Kerr modes with hopping on a triangle with a tail

The a are boson annihilation operators, with no limit on the numbers n = a†a. Enclose the lowest eigenvalue E₀ of
  (a) H = −4a₁†a₁ − 4a₂†a₂ + 4a₃†a₃ − 4a₄†a₄ + 3a₁†²a₁² + 3a₂†²a₂² + 2a₃†²a₃² + a₄†²a₄² − (6a₂†a₁ + 3a₃†a₁ + 8a₁² + 3a₃†a₂ + 8a₂² + 2a₄†a₃ + 4a₄² + h.c.)
  (b) H = −4a₁†a₁ − 4a₂†a₂ − 4a₃†a₃ − 4a₄†a₄ + a₁†²a₁² + a₂†²a₂² + a₃†²a₃² + a₄†²a₄² − (6a₂†a₁ + 3a₃†a₁ + 8a₁² + 4a₃†a₂ + 8a₂² + 4a₄†a₃ + 8a₃² + 3a₄² + h.c.)
  (c) H = 2a₁†a₁ − 2a₂†a₂ − 2a₃†a₃ + 2a₄†a₄ + 2a₁†²a₁² + a₂†²a₂² + 2a₃†²a₃² + 2a₄†²a₄² − (6a₂†a₁ + 2a₃†a₁ + 4a₁² + 4a₃†a₂ + 4a₂² + 6a₄†a₃ + 2a₃² + 4a₄² + h.c.)
  (d) H = 2a₁†a₁ + 2a₂†a₂ − 4a₃†a₃ + 2a₄†a₄ + a₁†²a₁² + a₂†²a₂² + a₃†²a₃² + 3a₄†²a₄² − (4a₂†a₁ + 4a₃†a₁ + 3a₁² + 4a₃†a₂ + 3a₂² + 3a₄†a₃ + 2a₃² + 2a₄² + h.c.)

Bounds are rounded outwards (lower ones down, upper ones up). Percentages come from the rounded numbers as printed.

(a) With |A|² = A†A, put each term that changes the n's into a square:
  6|a₁ − a₂|² = 6a₁†a₁ + 6a₂†a₂ − (6a₂†a₁ + h.c.)
  (1/2)|2a₁ − 3a₃|² = 2a₁†a₁ + (9/2)a₃†a₃ − (3a₃†a₁ + h.c.)
  (1/2)|2a₂ − 3a₃|² = 2a₂†a₂ + (9/2)a₃†a₃ − (3a₃†a₂ + h.c.)
  (1/3)|3a₃ − 2a₄|² = 3a₃†a₃ + (4/3)a₄†a₄ − (2a₄†a₃ + h.c.)
  (8/5)|−5 + a₁²|² = 40 + (8/5)a₁†²a₁² − (8a₁² + h.c.)
  (8/5)|−5 + a₂²|² = 40 + (8/5)a₂†²a₂² − (8a₂² + h.c.)
  (4/7)|−7 + a₄²|² = 28 + (4/7)a₄†²a₄² − (4a₄² + h.c.)
Since a†²a² = n(n − 1), what is left is −108 and a function of each whole number n:
  (7/5)n₁(n₁ − 1) − 12n₁ ≥ −32, at n₁ = 5
  (7/5)n₂(n₂ − 1) − 12n₂ ≥ −32, at n₂ = 5
  2n₃(n₃ − 1) − 8n₃ ≥ −12, at n₃ = 2
  (3/7)n₄(n₄ − 1) − (16/3)n₄ ≥ −58/3, at n₄ = 7
The squares are nonnegative, so adding all this gives E₀ ≥ −610/3 ≥ −203.3334.

For an upper bound, take coherent states with α = (2.2, 2.2, 1.4, 2.6), which replace each a and a† by its α. Then ⟨H⟩ = −4·4.84 − 4·4.84 + 4·1.96 − 4·6.76 + 3·23.4256 + 3·23.4256 + 2·3.8416 + 45.6976 − 12·4.84 − 6·3.08 − 16·4.84 − 6·3.08 − 16·4.84 − 4·3.64 − 8·6.76 = −182.5456.

Hence −203.3334 ≤ E₀ ≤ −182.5456, a gap of 11% of the trial energy's depth below the vacuum (at 0).

(b) Take
  6|a₁ − a₂|² = 6a₁†a₁ + 6a₂†a₂ − (6a₂†a₁ + h.c.)
  3|a₁ − a₃|² = 3a₁†a₁ + 3a₃†a₃ − (3a₃†a₁ + h.c.)
  4|a₂ − a₃|² = 4a₂†a₂ + 4a₃†a₃ − (4a₃†a₂ + h.c.)
  (2/3)|2a₃ − 3a₄|² = (8/3)a₃†a₃ + 6a₄†a₄ − (4a₄†a₃ + h.c.)
  (2/3)|−12 + a₁²|² = 96 + (2/3)a₁†²a₁² − (8a₁² + h.c.)
  (2/3)|−12 + a₂²|² = 96 + (2/3)a₂†²a₂² − (8a₂² + h.c.)
  (2/3)|−12 + a₃²|² = 96 + (2/3)a₃†²a₃² − (8a₃² + h.c.)
  (3/8)|−8 + a₄²|² = 24 + (3/8)a₄†²a₄² − (3a₄² + h.c.)
What is left is −312 and
  (1/3)n₁(n₁ − 1) − 13n₁ ≥ −400/3, at n₁ = 20
  (1/3)n₂(n₂ − 1) − 14n₂ ≥ −154, at n₂ = 21
  (1/3)n₃(n₃ − 1) − (41/3)n₃ ≥ −147, at n₃ = 21
  (5/8)n₄(n₄ − 1) − 10n₄ ≥ −45, at n₄ = 8
So E₀ ≥ −2374/3 ≥ −791.3334.

For an upper bound, take coherent states with α = (4, 4, 4, 3). Then ⟨H⟩ = −4·16 − 4·16 − 4·16 − 4·9 + 256 + 256 + 256 + 81 − 12·16 − 6·16 − 16·16 − 8·16 − 16·16 − 8·12 − 16·16 − 6·9 = −713.

Hence −791.3334 ≤ E₀ ≤ −713, a gap of 11% of the trial energy's depth below the vacuum (at 0).

(c) Take
  |3a₁ − 2a₂|² = 9a₁†a₁ + 4a₂†a₂ − (6a₂†a₁ + h.c.)
  2|a₁ − a₃|² = 2a₁†a₁ + 2a₃†a₃ − (2a₃†a₁ + h.c.)
  (1/3)|3a₂ − 4a₃|² = 3a₂†a₂ + (16/3)a₃†a₃ − (4a₃†a₂ + h.c.)
  (3/10)|4a₃ − 5a₄|² = (24/5)a₃†a₃ + (15/2)a₄†a₄ − (6a₄†a₃ + h.c.)
  |−4 + a₁²|² = 16 + a₁†²a₁² − (4a₁² + h.c.)
  (1/2)|−8 + a₂²|² = 32 + (1/2)a₂†²a₂² − (4a₂² + h.c.)
  (1/2)|−4 + a₃²|² = 8 + (1/2)a₃†²a₃² − (2a₃² + h.c.)
  (2/7)|−7 + 2a₄²|² = 14 + (8/7)a₄†²a₄² − (4a₄² + h.c.)
What is left is −70 and
  n₁(n₁ − 1) − 9n₁ ≥ −25, at n₁ = 5
  (1/2)n₂(n₂ − 1) − 9n₂ ≥ −45, at n₂ = 9
  (3/2)n₃(n₃ − 1) − (212/15)n₃ ≥ −122/3, at n₃ = 5
  (6/7)n₄(n₄ − 1) − (11/2)n₄ ≥ −82/7, at n₄ = 4
So E₀ ≥ −4040/21 ≥ −192.3810.

For an upper bound, take coherent states with α = (2, 3, 2.2, 1.8). Then ⟨H⟩ = 2·4 − 2·9 − 2·4.84 + 2·3.24 + 2·16 + 81 + 2·23.4256 + 2·10.4976 − 12·6 − 4·4.4 − 8·4 − 8·6.6 − 8·9 − 12·3.96 − 4·4.84 − 8·3.24 = −171.5536.

Hence −192.3810 ≤ E₀ ≤ −171.5536, a gap of 12% of the trial energy's depth below the vacuum (at 0).

(d) Take
  4|a₁ − a₂|² = 4a₁†a₁ + 4a₂†a₂ − (4a₂†a₁ + h.c.)
  4|a₁ − a₃|² = 4a₁†a₁ + 4a₃†a₃ − (4a₃†a₁ + h.c.)
  4|a₂ − a₃|² = 4a₂†a₂ + 4a₃†a₃ − (4a₃†a₂ + h.c.)
  (3/2)|a₃ − 2a₄|² = (3/2)a₃†a₃ + 6a₄†a₄ − (3a₄†a₃ + h.c.)
  (1/2)|−6 + a₁²|² = 18 + (1/2)a₁†²a₁² − (3a₁² + h.c.)
  (1/2)|−6 + a₂²|² = 18 + (1/2)a₂†²a₂² − (3a₂² + h.c.)
  (1/4)|−8 + a₃²|² = 16 + (1/4)a₃†²a₃² − (2a₃² + h.c.)
  (1/3)|−3 + 2a₄²|² = 3 + (4/3)a₄†²a₄² − (2a₄² + h.c.)
What is left is −55 and
  (1/2)n₁(n₁ − 1) − 6n₁ ≥ −21, at n₁ = 6
  (1/2)n₂(n₂ − 1) − 6n₂ ≥ −21, at n₂ = 6
  (3/4)n₃(n₃ − 1) − (27/2)n₃ ≥ −135/2, at n₃ = 9
  (5/3)n₄(n₄ − 1) − 4n₄ ≥ −14/3, at n₄ = 2
So E₀ ≥ −1015/6 ≥ −169.1667.

For an upper bound, take coherent states with α = (2.5, 2.5, 3, 1). Then ⟨H⟩ = 2·6.25 + 2·6.25 − 4·9 + 2 + 39.0625 + 39.0625 + 81 + 3 − 8·6.25 − 8·7.5 − 6·6.25 − 8·7.5 − 6·6.25 − 6·3 − 4·9 − 4 = −149.875.

Hence −169.1667 ≤ E₀ ≤ −149.875, a gap of 13% of the trial energy's depth below the vacuum (at 0).